Density-matrix bounds for HNNH and H₂Se at infinite separation

A is cis-diazene (HNNH). The model geometry is planar C2v, with these bond lengths in Å: N1–N2 1.23; N1–H1, N2–H2 1.04. Angle: H1–N1–N2 113°. Dihedral: H1–N1–N2–H2 0°. H_A is its Coulomb Hamiltonian in the natural orbitals of a ¹A₁ CASSCF(2,2)/cc-pVDZ solution (C2v labels), with 7 inner orbitals (4 a₁, 3 b₂) kept full. It is counted from the determinant with occupations |20⟩, at −109.9966 hartree.
1 (b₁): π(N1–N2); N 2p 99%
2 (a₂): π*(N1–N2); N 2p 100%

B is hydrogen selenide (H₂Se). The model geometry is C2v, with these bond lengths in Å: each Se–H 1.47. Angle: H1–Se–H2 91°. H_B is its Coulomb Hamiltonian in the natural orbitals of a ¹A₁ CASSCF(8,6)/cc-pVDZ solution (C2v labels), with 14 inner orbitals (7 a₁, 1 a₂, 3 b₁, 3 b₂) kept full. It is counted from the determinant with occupations |222200⟩, at −2400.9703 hartree.
3 (b₁): Se 4pπ
4 (a₁): on Se; Se 4s 86%, H 1s 11%
5 (a₁): σ(Se–H); Se 4p 65%, H 1s 34%
6 (b₂): σ(Se–H); Se 4p 49%, H 1s 49%
7 (b₂): σ*(Se–H); Se 4p 50%, H 1s 48%
8 (a₁): σ*(Se–H); H 1s 50%, Se 4p 32%

E is the lowest energy, in millihartree (mEh), of H = H_A + H_B with 10 electrons, in any spin and shared in any way between these fixed orbitals. This finite model is defined by its integrals in double precision, and its lower bounds say nothing about the continuum. Does a lower bound for the whole equal the sum of those for the parts?

Energy bounds are rounded outwards (lower ones down, upper ones up). The gaps and percentages that follow come from the printed numbers.

⟨H⟩ is linear in the one- and two-electron density matrices (the moments), so its minimum under conditions that every state obeys is a lower bound, here certified in interval arithmetic. The minimizing moments are called the optimum. With annihilators a, occupations n = a†a and their total N, ⟨Y†Y⟩ ≥ 0 for any linear combination Y of monomials aa (D), a†a† (Q) or a†a (G). For aaa (T1) or a†aa (T2), the three-electron terms cancel in ⟨Y†Y + YY†⟩ ≥ 0. T2′ is ⟨Y†Y + CC†⟩ ≥ 0, where C is of type a†aa and Y adds single annihilators to it.

With 2 electrons, A's lowest singlet has the leading weights |20⟩ 0.948, |02⟩ 0.052. With 8 electrons, B's lowest singlet has the leading weights |222200⟩ 0.969, |221111⟩ 0.012, |222020⟩ 0.0065, |220220⟩ 0.0037. H conserves N_A, the number of electrons on A, so each part can be bounded alone at each charge, by DQG from below and full CI from above.
N_A | charges | spins of the trial states | E_A in | E_B in | sum in
0 | HNNH²⁺ + H₂Se²⁻ | 0, 0 | [1571.1, 1571.2] | [964.7, 964.8] | [2535.8, 2536.0]
1 | HNNH⁺ + H₂Se⁻ | 1/2, 1/2 | [516.8, 516.9] | [258.5, 260.2] | [775.3, 777.1]
2 | HNNH + H₂Se | 0, 0 | [−41.622, −41.621] | [−38.448, −37.061] | [−80.070, −78.682]
3 | HNNH⁻ + H₂Se⁺ | 1/2, 1/2 | [199.7, 199.8] | [320.7, 327.3] | [520.4, 527.1]
4 | HNNH²⁻ + H₂Se²⁺ | 0, 0 | [986.2, 986.3] | [1085.9, 1094.0] | [2072.1, 2080.3]
So −80.070 ≤ E ≤ −78.682, and this model's lowest split is HNNH + H₂Se. T1 and T2′ on each part raise the lower bound to −78.688. The trial energy of HNNH⁻ + H₂Se⁺ is 605.782 mEh higher. This transfer energy is not the real species', since the orbitals were optimized for HNNH + H₂Se, and favour those charges. The correlation energy, −E, is thus 78.682 mEh.

Now bound all 8 orbitals together, with spin-averaged moments and only ⟨X(N − 10)⟩ = 0 for X = 1 or a†a. The integer cuts are ⟨(N_A − j)(N_A − j − 1)⟩ ≥ 0 for whole j, which hold since no integer lies between j and j + 1. Gaps are to the numerically exact trial energy, −78.682. The last four columns are rounded, uncertified moments of each optimum.
conditions | E ≥ | gap over correlation energy | seconds | ⟨N_A⟩ | its variance | ⟨H_A⟩ | ⟨H_B⟩
DQ | −492 | 525% | 0.1 | 2.000 | −2.000 | −205.3 | −286.4
DQ, and variance ≥ 0 | −118.0 | 50% | 0.1 | 2.023 | 0.000 | −38.5 | −79.4
DQG | −80.185 | 1.9% | 0.2 | 2.000 | 0.000 | −41.6 | −38.6
DQG+T1 | −79.272 | 0.75% | 0.5 | 2.000 | 0.000 | −41.6 | −37.6
DQG, plus T1 and T2′ on each part | −78.695 | 0.017% | 0.9 | 2.000 | 0.000 | −41.6 | −37.1
DQG+T1+T2′ | −78.687 | 0.0064% | 1.8 | 2.000 | 0.000 | −41.6 | −37.1
DQG and integer cuts | −80.183 | 1.9% | 0.3 | 2.000 | 0.000 | −41.6 | −38.6
DQG+T1+T2′ and integer cuts | −78.687 | 0.0064% | 1.8 | 2.000 | 0.000 | −41.6 | −37.1

DQ allows a negative variance, which G forbids with Y = N_A − 2.000. Variance ≥ 0 alone brings 91% of G's gain. DQG on the whole is 0.115 mEh (0.15% of the correlation energy) below DQG on the parts. Its occupations are 1.90, 0.10, 2.00, 2.00, 1.97, 1.97, 0.04, 0.03, against 1.90, 0.10, 2.00, 2.00, 1.97, 1.97, 0.04, 0.03 in Ψ, the product of the two trial states, each averaged over its spin.

The DQG optimum violates T1 within one part, for example on orbitals 5 [B: σ(Se–H)], 6 [B: σ(Se–H)] and 8 [B: σ*(Se–H)]. Take Y₁ = a₈↑a₆↓a₆↑ and Y₂ = a₈↑a₅↓a₅↑ (braces are anticommutators).
rounded mean of | Ψ | DQG
{Y₁†, Y₁} = n₆↑n₆↓n₈↑ + (1−n₆↑)(1−n₆↓)(1−n₈↑) = 1 − n₆↑ − n₆↓ − n₈↑ + n₆↑n₆↓ + n₆↑n₈↑ + n₆↓n₈↑ | 0.0105 | 0.0099
{Y₂†, Y₂} = n₅↑n₅↓n₈↑ + (1−n₅↑)(1−n₅↓)(1−n₈↑) | 0.0072 | 0.0031
{Y₁†, Y₂} = [n₈↑ + (1−n₈↑)]a†₆↑a†₆↓a₅↓a₅↑ = a†₆↑a†₆↓a₅↓a₅↑ | 0.0078 | 0.0076
In the last column the cross term's size exceeds the Cauchy–Schwarz limit √(0.0099×0.0031) = 0.0055. For Y = Y₁ − 2Y₂, ⟨Y†Y + YY†⟩ = 0.0099 + 4×0.0031 − 4×0.0076 = −0.0081, against 0.0081 in Ψ. Adding this 2×2 block gives E ≥ −79.968, closing 14% of the gap.

The DQG optimum violates T2 within one part, for example on orbitals 7 [B: σ*(Se–H)] and 8 [B: σ*(Se–H)]. For Y = a†₈↓a₈↑a₇↑, {Y†, Y} = n₇↑n₈↑(1−n₈↓) + (1−n₇↑)(1−n₈↑)n₈↓ = n₈↓ + n₇↑n₈↑ − n₇↑n₈↓ − n₈↑n₈↓ has the rounded mean 0.0000 in Ψ, but −0.0015 in that optimum. Adding this inequality gives E ≥ −80.000, closing 12% of the gap. Some other tries are left out.